Ising asymmetric ladder, with J₁, J₂, J₃, J₄, J₅, J₆ and h

Each cell of an infinite asymmetric ladder has spins a and b, each ±1. A prime marks a spin of the previous cell, and a double prime one of the cell before that. The energy is the sum over cells of w = J₁ab + J₂aa′ + J₃bb′ + J₄ab′ + J₅aba′b′ + J₆bb″ − h(a + b). Bound the least energy per cell, E₀, over all sequences, for (J₁, J₂, J₃, J₄, J₅, J₆, h) = (−2, 2, −1, 1, 1, 2, 2), (8, −7, 1, −2, −5, 7, 9) and (3, 4, −4, 5, −1, 7, 8).

Write a cell (a, b) as U = ++, X = +−, Y = −+ or D = −−. A sequence is a walk v → v′ on 16 states, the last two cells, and w(x) is the cost of appending x. For any function u, u(v′) − u(v) telescopes, so E₀ ≥ min [w + u(v′) − u(v)] over all steps. Any cycle's mean cost is an upper bound, and the best u reaches the minimum mean cycle.

For (−2, 2, −1, 1, 1, 2, 2), no step is cheaper than appending U to XY, so E₀ ≥ −2 − 2 − 1 + 1 − 1 − 2 − 4 = −11. Howard's policy iteration chooses one step p from each state, at first the cheapest. It keeps the best cycle, reroutes the states that miss it, and solves u(v) = w − (cycle mean) + u(v′) along p. The next round takes the steps of least w + u(v′). The table gives each round's p, after rerouting, and its u.

v | w(U) | w(X) | w(Y) | w(D) | p₁ | u₁ | p₂ | u₂
UU | −1 | 3 | −1 | −1 | U | 0 | D | 2
UX | −3 | 1 | 5 | −3 | U | −6 | D | −2
UY | −7 | 1 | 5 | 1 | U | −6 | U | 0
UD | −5 | −5 | 7 | 3 | U | −8 | X | −2
XU | −5 | 7 | −5 | 3 | U | −4 | Y | 0
XX | −7 | 5 | 1 | 1 | U | −10 | U | −2
XY | −11 | 5 | 1 | 5 | U | −10 | U | −4
XD | −9 | −1 | 3 | 7 | U | −12 | U | −4
YU | −1 | 3 | −1 | −1 | U | 0 | D | 2
YX | −3 | 1 | 5 | −3 | U | −6 | D | −2
YY | −7 | 1 | 5 | 1 | U | −6 | U | 0
YD | −5 | −5 | 7 | 3 | U | −8 | X | −2
DU | −5 | 7 | −5 | 3 | U | −4 | Y | 0
DX | −7 | 5 | 1 | 1 | U | −10 | U | −2
DY | −11 | 5 | 1 | 5 | U | −10 | U | −4
DD | −9 | −1 | 3 | 7 | U | −12 | U | −4

Gaps are relative to the full range of the energy per cell, from the minimum to the maximum mean cycle, 12.
Round 1: repeating (U) gives E₀ ≤ −1. A worst step, UU → UD, gives E₀ ≥ −1 − 8 = −9, a gap of 67%.
Round 2: repeating (UDXUY) gives E₀ ≤ −5. Take u = u₂. Then no excess Δ = w + u(v′) − u(v) + 5 is negative:

v | u | Δ(U) | Δ(X) | Δ(Y) | Δ(D)
UU | 2 | 4 | 4 | 2 | 0
UX | −2 | 4 | 6 | 8 | 0
UY | 0 | 0 | 4 | 10 | 4
UD | −2 | 2 | 0 | 10 | 6
XU | 0 | 2 | 10 | 0 | 6
XX | −2 | 0 | 10 | 4 | 4
XY | −4 | 0 | 12 | 10 | 12
XD | −4 | 0 | 6 | 8 | 12
YU | 2 | 4 | 4 | 2 | 0
YX | −2 | 4 | 6 | 8 | 0
YY | 0 | 0 | 4 | 10 | 4
YD | −2 | 2 | 0 | 10 | 6
DU | 0 | 2 | 10 | 0 | 6
DX | −2 | 0 | 10 | 4 | 4
DY | −4 | 0 | 12 | 10 | 12
DD | −4 | 0 | 6 | 8 | 12

Δ vanishes along DX → XU → UY → YU → UD → DX, which repeats (UYUDX), so E₀ = (J₁ − 3J₂ + J₃ − 3J₄ − 3J₅ − 3J₆ − 2h)/5 = −5. No other cycle ties. A cheapest fault, …(UYUDX) UUDX (UYUDX)…, pays 2 on XU → UU. Now vary h ≥ 0 alone. As E₀ is concave, certificates at the crossings and limits (not shown) prove the whole table.

a ground state | E₀ | range
(UYUDXD) | −13/3 | 0 ≤ h ≤ 1/3
(UYUDX) | (−21 − 2h)/5 | 1/3 ≤ h ≤ 11/3
(UY) | −2 − h | 11/3 ≤ h ≤ 5
(U) | 3 − 2h | h ≥ 5

For (8, −7, 1, −2, −5, 7, 9), no step is cheaper than appending U to XU, so E₀ ≥ 8 − 7 + 1 − 2 − 5 − 7 − 18 = −30.

v | w(U) | w(X) | w(Y) | w(D) | p₁ | u₁ | p₂ | u₂
UU | −16 | −20 | 14 | 22 | X | 0 | X | 0
UX | −4 | −24 | −2 | 30 | X | −3 | X | −3
UY | 8 | −16 | −10 | 18 | X | 4 | X | 4
UD | 0 | 0 | −6 | 6 | Y | 20 | U | 16
XU | −30 | −6 | 0 | 36 | U | −7 | U | −7
XX | −18 | −10 | −16 | 44 | U | −2 | U | −2
XY | −6 | −2 | −24 | 32 | Y | 3 | Y | 3
XD | −14 | 14 | −20 | 20 | Y | 6 | U | 2
YU | −16 | −20 | 14 | 22 | X | 0 | X | 0
YX | −4 | −24 | −2 | 30 | X | −3 | X | −3
YY | 8 | −16 | −10 | 18 | X | 4 | X | 4
YD | 0 | 0 | −6 | 6 | Y | 20 | U | 16
DU | −30 | −6 | 0 | 36 | U | −7 | U | −7
DX | −18 | −10 | −16 | 44 | U | −2 | U | −2
DY | −6 | −2 | −24 | 32 | Y | 3 | Y | 3
DD | −14 | 14 | −20 | 20 | Y | 6 | U | 2

Gaps are relative to the full range, 52.
Round 1: repeating (XXUU) gives E₀ ≤ −23. A worst step, UD → DU, gives E₀ ≥ −7 − 20 = −27, a gap of 7.7%.
Round 2: repeating (XXUU) gives E₀ ≤ −23. Take u = u₂. Then no excess Δ = w + u(v′) − u(v) + 23 is negative:

v | u | Δ(U) | Δ(X) | Δ(Y) | Δ(D)
UU | 0 | 7 | 0 | 41 | 61
UX | −3 | 15 | 0 | 27 | 58
UY | 4 | 27 | 0 | 13 | 53
UD | 16 | 0 | 5 | 4 | 15
XU | −7 | 0 | 21 | 34 | 82
XX | −2 | 0 | 13 | 12 | 71
XY | 3 | 14 | 15 | 0 | 68
XD | 2 | 0 | 33 | 4 | 43
YU | 0 | 7 | 0 | 41 | 61
YX | −3 | 15 | 0 | 27 | 58
YY | 4 | 27 | 0 | 13 | 53
YD | 16 | 0 | 5 | 4 | 15
DU | −7 | 0 | 21 | 34 | 82
DX | −2 | 0 | 13 | 12 | 71
DY | 3 | 14 | 15 | 0 | 68
DD | 2 | 0 | 33 | 4 | 43

Δ vanishes along XX → XU → UU → UX → XX, which repeats (UUXX), so E₀ = J₂ − J₆ − h = −23. No other cycle ties. A cheapest fault, …(UUXX) UUUXX (UUXX)…, pays 7 on UU → UU. Now vary J₅ alone.

a ground state | E₀ | range
(XXYY) | J₅ − 15 | J₅ ≤ −8
(UUXX) | −23 | −8 ≤ J₅ ≤ 10
(UUX) | (−59 − J₅)/3 | 10 ≤ J₅ ≤ 29/2
(UX) | −10 − J₅ | J₅ ≥ 29/2

For (3, 4, −4, 5, −1, 7, 8), no step is cheaper than appending U to XD, so E₀ ≥ 3 − 4 + 4 − 5 − 1 − 7 − 16 = −26.

v | w(U) | w(X) | w(Y) | w(D) | p₁ | u₁ | p₂ | u₂
UU | −2 | 4 | −8 | 6 | Y | 0 | D | 6
UX | −2 | −16 | 8 | 10 | X | −30 | X | −9
UY | −8 | −6 | −2 | 16 | U | 0 | X | 0
UD | −12 | −22 | 18 | 16 | X | −36 | X | −15
XU | −16 | 18 | −22 | 20 | Y | −14 | Y | −7
XX | −16 | −2 | −6 | 24 | U | −22 | U | −8
XY | −22 | 8 | −16 | 30 | U | −14 | U | −1
XD | −26 | −8 | 4 | 30 | U | −32 | U | −18
YU | −2 | 4 | −8 | 6 | Y | 0 | D | 6
YX | −2 | −16 | 8 | 10 | X | −30 | X | −9
YY | −8 | −6 | −2 | 16 | U | 0 | X | 0
YD | −12 | −22 | 18 | 16 | X | −36 | X | −15
DU | −16 | 18 | −22 | 20 | Y | −14 | Y | −7
DX | −16 | −2 | −6 | 24 | U | −22 | U | −8
DY | −22 | 8 | −16 | 30 | U | −14 | U | −1
DD | −26 | −8 | 4 | 30 | U | −32 | U | −18

Gaps are relative to the full range, 45.
Round 1: repeating (UY) gives E₀ ≤ −8. A worst step, UY → YX, gives E₀ ≥ −6 − 30 = −36, a gap of 62%.
Round 2: repeating (XXUY) gives E₀ ≤ −15. Take u = u₂. Then no excess Δ = w + u(v′) − u(v) + 15 is negative:

v | u | Δ(U) | Δ(X) | Δ(Y) | Δ(D)
UU | 6 | 13 | 4 | 1 | 0
UX | −9 | 15 | 0 | 31 | 16
UY | 0 | 13 | 0 | 13 | 16
UD | −15 | 11 | 0 | 47 | 28
XU | −7 | 12 | 31 | 0 | 27
XX | −8 | 0 | 13 | 16 | 29
XY | −1 | 0 | 15 | 0 | 31
XD | −18 | 0 | 17 | 36 | 45
YU | 6 | 13 | 4 | 1 | 0
YX | −9 | 15 | 0 | 31 | 16
YY | 0 | 13 | 0 | 13 | 16
YD | −15 | 11 | 0 | 47 | 28
DU | −7 | 12 | 31 | 0 | 27
DX | −8 | 0 | 13 | 16 | 29
DY | −1 | 0 | 15 | 0 | 31
DD | −18 | 0 | 17 | 36 | 45

Δ vanishes along XX → XU → UY → YX → XX, which repeats (UYXX), so E₀ = (−J₁ − J₄ − 2J₆ − h)/2 = −15. No other cycle ties. A cheapest fault, …(UYXX) UUDXUYXX (UYXX)…, pays 12 on XU → UU. Now vary h ≥ 0 alone.

a ground state | E₀ | range
(UYXX) | (−22 − h)/2 | 0 ≤ h ≤ 16
(UUXX) | −3 − h | 16 ≤ h ≤ 17
(U) | 14 − 2h | h ≥ 17